Using the spin of an open shell in a 2-RDM bound: 7 electrons in 6 orbitals of NF⁺ at 1.18 Å

NF⁺, with its nuclei 1.18 Å apart along z. We keep 7 electrons in 6 localized ROHF/cc-pVDZ orbitals of the doublet, and freeze the other 8. Filled in the mean field: 1 = πy(N–F), 2 = px(F), 3 = σ(N–F). Half filled: 4 = px(N). Empty: 5 = σ*(N–F), 6 = πy*(N–F).

H = Σ h_pq E_pq + ½ Σ (pq|rs)(E_pq E_rs − δ_qr E_ps), where E_pq = a_p†a_q + b_p†b_q, and a and b annihilate up and down electrons. Our bounds are for this finite model, defined by these rounded integrals, with h_pq = h_qp, (pq|rs) = (qp|rs) = (rs|pq) and all others zero. All energies are in millihartree.
h11 = −5364, h22 = −5448, h33 = −6413, h44 = −4011, h55 = −4452, h66 = −4050, h16 = 478, h24 = 350, h35 = 621
(11|11) = 796, (11|22) = 747, (11|33) = 755, (11|44) = 477, (11|55) = 651, (11|66) = 520, (22|22) = 850, (22|33) = 766, (22|44) = 490, (22|55) = 656, (22|66) = 487, (33|33) = 1011, (33|44) = 607, (33|55) = 827, (33|66) = 608, (44|44) = 727, (44|55) = 633, (44|66) = 635, (55|55) = 768, (55|66) = 625, (66|66) = 678
(12|12) = 37, (13|13) = 74, (14|14) = 9, (15|15) = 33, (16|16) = 123, (23|23) = 73, (24|24) = 92, (25|25) = 33, (26|26) = 10, (34|34) = 22, (35|35) = 213, (36|36) = 21, (45|45) = 40, (46|46) = 32, (56|56) = 39
(11|16) = −151, (11|24) = −105, (11|35) = −155, (22|16) = −144, (22|24) = −141, (22|35) = −174, (33|16) = −61, (33|24) = −43, (33|35) = −104, (44|16) = 74, (44|24) = 85, (44|35) = 98, (55|16) = −16, (55|24) = −7, (55|35) = −25, (66|16) = 71, (66|24) = 52, (66|35) = 74
(12|14) = −9, (12|26) = −13, (12|46) = 12, (13|15) = −25, (13|56) = 38, (14|26) = 9, (14|46) = 10, (15|36) = 22, (15|56) = 1, (16|24) = 87, (16|35) = 126, (23|25) = −30, (23|34) = 5, (23|45) = 34, (24|35) = 108, (25|34) = 18, (25|45) = 2, (26|46) = 6, (34|45) = 22, (36|56) = 16

How cheaply can we narrow the window on the energy E of the lowest doublet, and how much comes from its spin alone? The variational 2-RDM (two-electron reduced density matrix) lower bound, or bootstrap, is a semidefinite program. Its unknowns are the one- and two-body moments (expectation values), and it minimizes ⟨H⟩ under conditions that the true state meets. The moments that it finds, the minimizer, need not be those of any state. They can be taken real, and averaged over spin rotations and the changes of orbitals' signs that leave H unchanged. For an open shell, averaging over rotations makes the program smaller but the bound weaker. We start with the sum rules ⟨N⟩ = 7, ⟨E_pq N⟩ = 7⟨E_pq⟩ and ⟨S²⟩ = ¾, and with ⟨O†O⟩ ≥ 0 for every O that removes two electrons (the P condition), adds two (Q) or moves one (G). Our plan from the start is to take the state with Sz = S in place of the average over rotations. In the first step we compare that with some cheap conditions, and then we set a target for the gap. At each later step we try further conditions, going on to larger ones, up to a limit, if none gains much. We shortlist them by their results, and from that list keep the cheapest that meets the target, or else the cheapest that gains at least two thirds as much as the best.

For orbital 1, say, α1 = a1†a1, β1 = b1†b1, α1′ = 1 − α1, n1 = E11, m1 = 2 − n1, q1 = n1 − 1, S1 is its spin, and z1, s1 and d1 project on zero, single and double occupation. A configuration lists the number of electrons in each orbital. The upper bound comes from a trial state, here the lowest doublet eigenvector, at −24143.85. Its main configurations, with their weights rounded down, are 222100 95.0%, 122101 1.2%, 022102 1.0%, 121111 0.89%, 112201 0.72%, 220120 0.35%. Numbers are computed in floating point unless they are called proved. Proved bounds are rounded outwards. Unproved energies and gains can be off by 1 in their last digit, as we round them so that they add up. Working uses the printed numbers, an expectation value given without working uses the unrounded moments, and a 0 may be a small number rounded.

Step 1. P, Q and G give −24154.33, which leaves a gap of 10.48. We show a few of the moments, rounded, in units of 10⁻⁴. We mostly pick ones that differ a lot from the trial state's, or that a test below depends on.
moment | meaning | trial state | minimizer
d5 | σ*(N–F) doubly occupied | 42 | 80
n6 | electrons in πy*(N–F) | 522 | 2539
q4 | excess electrons in px(N) | 120 | −1688
m1n6 | holes in πy(N–F) times electrons in πy*(N–F) | 737 | 915
m3n5 | holes in σ(N–F) times electrons in σ*(N–F) | 278 | 358
S5·S6 | spin correlation of σ*(N–F) and πy*(N–F) | −25 | −77
E42 | an electron from px(F) to px(N) | 249 | 684
Against the trial state, the minimizer changes the terms of H that move no electrons by +20.5. Among the others, it saves most on moving an electron from px(F) to px(N) (−10.9), then two electrons from px(F) and σ(N–F) to px(N) and σ*(N–F) (−5.6), then an electron from πy(N–F) to πy*(N–F) (−4.7).

In this step we search separately for inequalities that involve the total spin, and reserve up to two numbered tests for them, even if other kinds of test promise more. To find the other numbered tests, we scan thousands of simple inequalities and equations at the minimizer, and pick a few that it breaks, favouring short ones with a large estimated gain. For contrast, we sometimes add one that it meets.

(1) While σ*(N–F) holds one electron, the other orbitals have spin 0 or 1, to make ½ in all. Then S5·S = ½(S² + S5² − (S − S5)²) is ¾ or −¼. So S5·S ≥ −¼ s5.
⟨S5·S⟩ = ⟨¾ s5 + S1·S5 + S2·S5 + S3·S5 + S4·S5 + S5·S6⟩ = ¾(102) + 11 + 8 + (−71) + (−46) + (−77) = −98.5
⟨¼ s5 + S5·S⟩ = ¼(102) + (−98.5) = −73, which is impossible. The trial state gives 35. Mixing in 73/108 ≈ 68% of the trial state would repair it, so alone it can close at most that much of the gap.

(2) An odd number of electrons in πy(N–F), σ(N–F), σ*(N–F) and πy*(N–F) leaves a net spin. With Y = m1 + m3 − n5 − n6 + 1 and T = S1 + S3 + S5 + S6, Y + 2Tz is odd, so its square is at least 1, and averaging over rotations gives 3Y² + 4T² ≥ 3.
⟨Y²⟩ = ⟨1 + 3 m1 + 3 m3 − n5 − n6 + 2 z1 + 2 z3 + 2 d5 + 2 d6 + 2 m1m3 − 2 m1n5 − 2 m1n6 − 2 m3n5 − 2 m3n6 + 2 n5n6⟩ = 10000 + 3(565) + 3(226) − 261 − 2539 + 2(136) + 2(48) + 2(80) + 2(143) + 2(96) − 2(188) − 2(915) − 2(358) − 2(113) + 2(220) = 7871
⟨T²⟩ = ⟨¾ s1 + ¾ s3 + ¾ s5 + ¾ s6 + 2 S1·S3 + 2 S1·S5 + 2 S1·S6 + 2 S3·S5 + 2 S3·S6 + 2 S5·S6⟩ = ¾(294) + ¾(130) + ¾(102) + ¾(2253) + 2(−43) + 2(11) + 2(−161) + 2(−71) + 2(10) + 2(−77) ≈ 1422
⟨3Y² + 4T² − 3⟩ = 3(7871) + 4(1422) − 30000 = −699, which is impossible. The trial state gives 277. So alone it can close at most 699/976 ≈ 72% of the gap.

(3) X = n6 − m1, the electrons in πy(N–F) and πy*(N–F) less 2, takes integer values, so X² ≥ X.
⟨X⟩ = ⟨n6 − m1⟩ = 2539 − 565 = 1974
⟨X²⟩ = ⟨m1 + n6 + 2 z1 + 2 d6 − 2 m1n6⟩ = 565 + 2539 + 2(136) + 2(143) − 2(915) = 1832
⟨½X(X − 1)⟩ = ½(1832) − ½(1974) = −71, which is impossible. The trial state gives 13.1.

Erdahl's T1 condition is ⟨O†O + OO†⟩ ≥ 0 for any sum O of products of three annihilators. The three-body terms cancel. T2 is like T1, but for products of a creator followed by two annihilators. Braces limit O to some orbitals. Three sets in braces give the orbitals for each of O's three factors. Doublet or quartet limits O to that spin. We can ask that a few orbitals have a positive reduced density matrix, with only the electron numbers and spins that the other orbitals can complete. Its higher moments are new unknowns, shared with any other condition on those orbitals.
A condition's cost is its number of Lagrange multipliers: one for an equation or inequality, and r(r + 1)/2 for each spin block with r rows, which makes 2034 for P, Q and G. Its least eigenvalue is that of its matrix at the current minimizer, in the moments' units, with a row for each distinct product of operators. Its gain is the rise in the bound when we add it and solve again. A density matrix has a row for each allowed state. Higher moments are chosen to make the least eigenvalue as large as possible, even where kept conditions share them.
Instead of averaging over rotations, we can take the member |ψ⟩ of the multiplet with Sz = S. Its up and down moments are then separate unknowns, the sum rules say that N↑ − 4, N↓ − 3 and S₊ = Σ a_p†b_p annihilate it, and each block has one change in Sz instead of one spin.
To search for good orbitals for a type of condition, we estimate the gains of many choices, solve with up to three of the most promising, and list the best. Other candidates may just take the orbitals of a numbered test. In all we solve with 14 conditions, and list 9.
condition | cost | least eigenvalue | gain
(1) alone | 1 | – | 0.41
(2) alone | 1 | – | 0.82
(3) for every choice of orbitals | 15 | – | 0.23
density matrix of {3,5,6} | 104 | −2.4 | 1.03
quartet T2 on {1,3,5,6} | 300 | −44 | 1.11
density matrix of {1,3,5,6} | 846 | −1.6 | 3.38
T2 on {3,5}†{1,4,6}{1,2,4,5,6} | 1074 | −75 | 2.26
T1 on {2,4,6}{3,4,6}{1,3,5,6} | 1126 | −110 | 2.24
P, Q and G for Sz = S | 5772 | – | 6.94
Taking Sz = S gains most in this table, but we put a low cap on the others' cost. Adding all of T1 instead would gain 4.09 at a cost of 2695. As planned, we take Sz = S from now on, and the gap falls to 3.54. We set a target of 0.5.

Step 2.
moment | meaning | trial state | minimizer
q4 | excess electrons in px(N) | 120 | −923
n5n6 | electrons in σ*(N–F) times electrons in πy*(N–F) | 104 | 205
α4 − β4 | spin density of px(N) | 9831 | 8748
α6 − β6 | spin density of πy*(N–F) | 99 | 1179
E42 | an electron from px(F) to px(N) | 249 | 476

The negative eigenvalues of the whole T1 matrix, over spin orbitals, add up to −546 in those units, with most weight on products of the orbitals 135 (8%), 166 (7%), 466 (6%) and 446 (5%). Those of T2 add up to −2382, led by 6†35 (3%), 6†15 (3%), 1†16 (2%) and 1†46 (2%).

(4) The spin of πy(N–F) can couple to σ*(N–F) only while that holds one electron, and S1·S5 is −¾ in a singlet and ¼ in a triplet. So S1·S5 ≤ ¼ s5.
⟨¼ s5 − S1·S5⟩ = ¼(135) − 29 = 4.75, so it holds. The trial state gives 14.5.

(5) In a doublet, the spins of px(N) and πy*(N–F) are correlated equally along every axis, since S4·S6 − 3 S4z S6z has spin 2, which can't couple ½ to ½.
⟨S4·S6 − 3 S4z S6z⟩ = ⟨−½ α4α6 + ½ β4α6 + ½ α4β6 − a4†b6†b4a6 − ½ β4β6⟩ = −½(318) + ½(93) + ½(193) − (−4) − ½(56) = −40, which is impossible.

(6) X = α3′ + β6 − α5 takes integer values, so X(X − 1) ≥ 0.
⟨½X(X − 1)⟩ = ⟨α5 − α3′α5 + α3′β6 − α5β6⟩ = 132 − 102 + 29 − 76 = −17, which is impossible. The trial state gives 9.8. So alone it can close at most 17/26.8 ≈ 63% of the gap.

Spin-resolved P, Q and G count only the part of O|ψ⟩ whose spin equals its Sz = M ≥ 0. With O′ = [S₊, O] and O″ = [S₊, O′], its squared norm is ⟨O†O⟩ − ⟨O′†O′⟩/(2M + 2) + ⟨O″†O″⟩/(2(2M + 2)(2M + 3)). The quadrupole sum rules say that all two-body operators of spin 2 have zero expectation in a doublet.
We solve with 16 conditions, and list 11.
condition | cost | least eigenvalue | gain
(6) alone | 1 | – | 0.07
(6) for every choice of orbitals | 60 | – | 0.11
T2 on {1,2} | 116 | 70 | 0.00
quadrupole sum rules | 120 | – | 0.75
density matrix of {1,3,5} | 218 | – | 0.51
T1 on {4,6}{1,2,4}{1,2,6} | 526 | −34 | 0.68
T1 on {1,2,4,6} | 620 | −34 | 0.72
spin-resolved Q | 786 | −8.1 | 0.07
spin-resolved P | 786 | −3.9 | 0.01
T2 on {1,4,5,6}†{3}{1,3,5} | 884 | −19 | 0.30
spin-resolved G | 3294 | −21 | 0.58
We keep the quadrupole sum rules, and the gap falls to 2.79.

Step 3. The unit is now 10⁻⁵.
moment | meaning | trial state | minimizer
q4 | excess electrons in px(N) | 1201 | −5011
s4 | px(N) singly occupied | 98714 | 92635
α4 − β4 | spin density of px(N) | 98306 | 91744
α6 − β6 | spin density of πy*(N–F) | 986 | 7259
E42 | an electron from px(F) to px(N) | 2486 | 4014

The negative eigenvalues of T1 add up to −2782, led by 166 (7%), 355 (7%), 135 (7%) and 244 (6%). Those of T2 add up to −13295, led by 6†15 (3%), 1†46 (3%), 1†16 (2%) and 6†35 (2%).

(7) This tests the amplitude for moving two electrons from σ(N–F) and px(N) to px(F) and σ*(N–F) with the T2 operators u = a4†b3b5, v = a3†b2b3, w = a5†b3b4 and x = a6†b1b4, writing (u,v) for ⟨u†v + vu†⟩.
(u,u) = ⟨β3α4′β5 + β3′α4β5′⟩ = ⟨β5 + β3′α4 − β3′β5 − α4β5⟩ = 1144 + 992 − 1067 − 1047 = 22
(v,v) = ⟨β2α3′β3 + β2′α3β3′⟩ = ⟨α3′ − β2′α3′ + β2′β3′ − α3′β3′⟩ = 1039 − 251 + 205 − 435 = 558
(w,w) = ⟨β3β4α5′ + β3′β4′α5⟩ = ⟨β4 − β3′β4 + β3′α5 − β4α5⟩ = 1622 − 217 + 550 − 461 = 1494
(x,x) = ⟨β1β4α6′ + β1′β4′α6⟩ = ⟨β4 − β1′β4 + β1′α6 − β4α6⟩ = 1622 − 588 + 1514 − 896 = 1652
(u,v) = ⟨a3†b5†b2a4⟩ = −121
(u,w) = ⟨−a5†b5†b4a4⟩ = 43
(u,x) = 0
(v,w) = ⟨a5†b2†b4a3⟩ = 768
(v,x) = 0
(w,x) = ⟨−a6†b3†b1a5⟩ = 423
For O = 7u + 5v − 3w + x, (O,O) = 49(22) + 25(558) + 9(1494) + 1652 + 70(−121) − 42(43) + 14(0) − 30(768) + 10(0) − 6(423) = −5728, which is impossible. The trial state gives 5598. So alone it can close at most 5728/11326 ≈ 51% of the gap.

(8) This tests the amplitude for moving two electrons from σ(N–F) and px(N) to px(F) and σ*(N–F) with the T1 operators u = b2a4b4, v = a3b4b5, w = b1a4b6 and x = b2a5b5.
(u,u) = ⟨β2α4β4 + β2′α4′β4′⟩ = ⟨β2′ − β2′α4 − β2′β4 + α4β4⟩ = 1556 − 1305 − 1467 + 1177 = −39, which is already impossible
(v,v) = ⟨α3β4β5 + α3′β4′β5′⟩ = ⟨α3′ − α3′β4 − α3′β5 + β4β5⟩ = 1039 − 265 − 501 + 258 = 531
(w,w) = ⟨β1α4β6 + β1′α4′β6′⟩ = ⟨β1′ − β1′α4 − β1′β6 + α4β6⟩ = 2445 − 2081 − 2205 + 2155 = 314
(x,x) = ⟨β2α5β5 + β2′α5′β5′⟩ = ⟨β2′ − β2′α5 − β2′β5 + α5β5⟩ = 1556 − 441 − 238 + 549 = 1426
(u,v) = ⟨a3†b5†b2a4⟩ = −121
(u,w) = ⟨b1†b6†b4b2⟩ = −132
(u,x) = ⟨a5†b5†b4a4⟩ = −43
(v,w) = 0
(v,x) = ⟨−a5†b2†b4a3⟩ = −768
(w,x) = 0
For O = 6u + 3v + 2w + 2x, (O,O) = 36(−39) + 9(531) + 4(314) + 4(1426) + 36(−121) + 24(−132) + 24(−43) + 12(0) + 12(−768) + 8(0) = −7437, which is impossible. The trial state gives 1899. So alone it can close at most 7437/9336 ≈ 80% of the gap.

We solve with 29 conditions, and list 12. From a long list like this one we also drop some at random, but never the best of all.
condition | cost | least eigenvalue | gain
(8) alone | 1 | – | 0.05
(7) alone | 1 | – | 0.02
(7) with any coefficients | 10 | −70 | 0.02
(8) with any coefficients | 10 | −145 | 0.07
T2 on {1,2} | 116 | 543 | 0.00
spin-resolved Q | 786 | −16 | 0.03
spin-resolved P | 786 | −0.43 | 0.00
density matrices of {1,3,5}, {1,4,6}, {2,4,6} and {3,5,6} | 872 | – | 0.55
spin-resolved G | 3294 | −51 | 0.26
T2 on {1,3,5,6}†{2,4}{1,5,6} | 5856 | −156 | 0.40
T2 on {1,3,5,6}†{1,5,6}{3,5,6} | 7080 | −158 | 0.48
all of T1 | 8610 | −276 | 1.24
We keep all of T1, and the gap falls to 1.55.

Step 4. The unit is now 10⁻⁴.
moment | meaning | trial state | minimizer
q4 | excess electrons in px(N) | 120 | −266
s4 | px(N) singly occupied | 9871 | 9478
α4 − β4 | spin density of px(N) | 9831 | 9416
α6 − β6 | spin density of πy*(N–F) | 99 | 503
E42 | an electron from px(F) to px(N) | 249 | 341
Against the trial state, the minimizer changes the terms of H that move no electrons by +5.15. Among the others, it saves most on moving an electron from px(F) to px(N) (−1.54), then two electrons from px(F) and σ(N–F) to px(N) and σ*(N–F) (−1.44), then a pair from σ(N–F) to σ*(N–F) (−1.18).

The negative eigenvalues of T2 add up to −229, led by 5†35 (6%), 6†15 (6%), 1†36 (5%) and 3†35 (4%).

T2′ extends T2 by letting each of its two squares add its own single annihilators, on any of the same orbitals, to O.
We solve with 8 conditions, and list 7.
condition | cost | least eigenvalue | gain
spin-resolved Q | 786 | −0.87 | 0.02
spin-resolved P | 786 | 0.11 | 0.00
density matrices of {1,3,5}, {1,4,6}, {2,4,6} and {3,5,6} | 872 | – | 0.17
T2 on {1,3,5} | 1422 | −3.4 | 0.07
spin-resolved G | 3294 | −1.5 | 0.07
T2 on {1,3,5,6}†{1,3,5}{3,5,6} | 7080 | −6.4 | 0.25
T2′ on {1,2,3,4,5,6}†{3,5}{1,2,4,5,6} | 35550 | −13 | 0.64
We keep T2′ on {1,2,3,4,5,6}†{3,5}{1,2,4,5,6}, and the gap falls to 0.91.

Step 5.
moment | meaning | trial state | minimizer
q4 | excess electrons in px(N) | 120 | −83
s4 | px(N) singly occupied | 9871 | 9665
α4 − β4 | spin density of px(N) | 9831 | 9615
α6 − β6 | spin density of πy*(N–F) | 99 | 307
E42E53 | electrons from px(F) to px(N) and from σ(N–F) to σ*(N–F) | −711 | −757

The negative eigenvalues of T2 add up to −56, led by 1†16 (6%), 6†16 (6%), 1†26 (4%) and 6†15 (4%).

We solve with 9 conditions, and list 8.
condition | cost | least eigenvalue | gain
density matrix of {1,2,3} | 218 | – | 0.00
spin-resolved Q | 786 | −0.18 | 0.00
spin-resolved P | 786 | −0.02 | 0.00
density matrices of {1,2,3}, {1,2,4}, {1,2,5} and {1,2,6} | 872 | – | 0.00
spin-resolved G | 3294 | −0.42 | 0.02
T2 on {1,3,5,6}†{1,3,5}{3,5,6} | 7080 | −0.40 | 0.01
T2 on {1,2,3,4,6}†{1,2,3,6}{1,3,4,6} | 29940 | −0.19 | 0.00
T2′ on {1,2,3,4,6}†{1,4,5,6}{1,2,4,5,6} | 35856 | −11 | 0.36
The last addition has cut the gain of T2 on {1,3,5,6}†{1,3,5}{3,5,6} from 0.25 to 0.01. We keep T2′ on {1,2,3,4,6}†{1,4,5,6}{1,2,4,5,6}, and the gap falls to 0.55.

In one more step we solve with 4 conditions, but find none that narrows the gap, so we stop.

The bound falls short of the target. All three spin-resolved conditions and the quadrupole sum rules, in place of our additions, would leave 2.50. Leaving out each addition in turn would lose 0.01, 0.11, 0.26 and 0.36. For comparison, P, Q and G for Sz = S would leave 1.63 with all of T1 at a cost of 8610, or 0.18 with all of T2′ at a cost of 109632.

For the conditions that we kept, the Lagrange multipliers write H as a constant plus terms with nonnegative expectation values (a sum-of-squares certificate, too long to print). Rounding them and the trial state, checking in exact arithmetic and rounding the result outwards proves −24144.41 ≤ E ≤ −24143.85.
Evaluating the certificate in the trial state shows where the remaining gap is, rounded so as to add up: 0.01 in P, 0.04 in Q, 0.18 in G, 0.05 in all of T1, 0.14 in T2′ on {1,2,3,4,5,6}†{3,5}{1,2,4,5,6} and 0.13 in T2′ on {1,2,3,4,6}†{1,4,5,6}{1,2,4,5,6}. The other condition has under 0.01.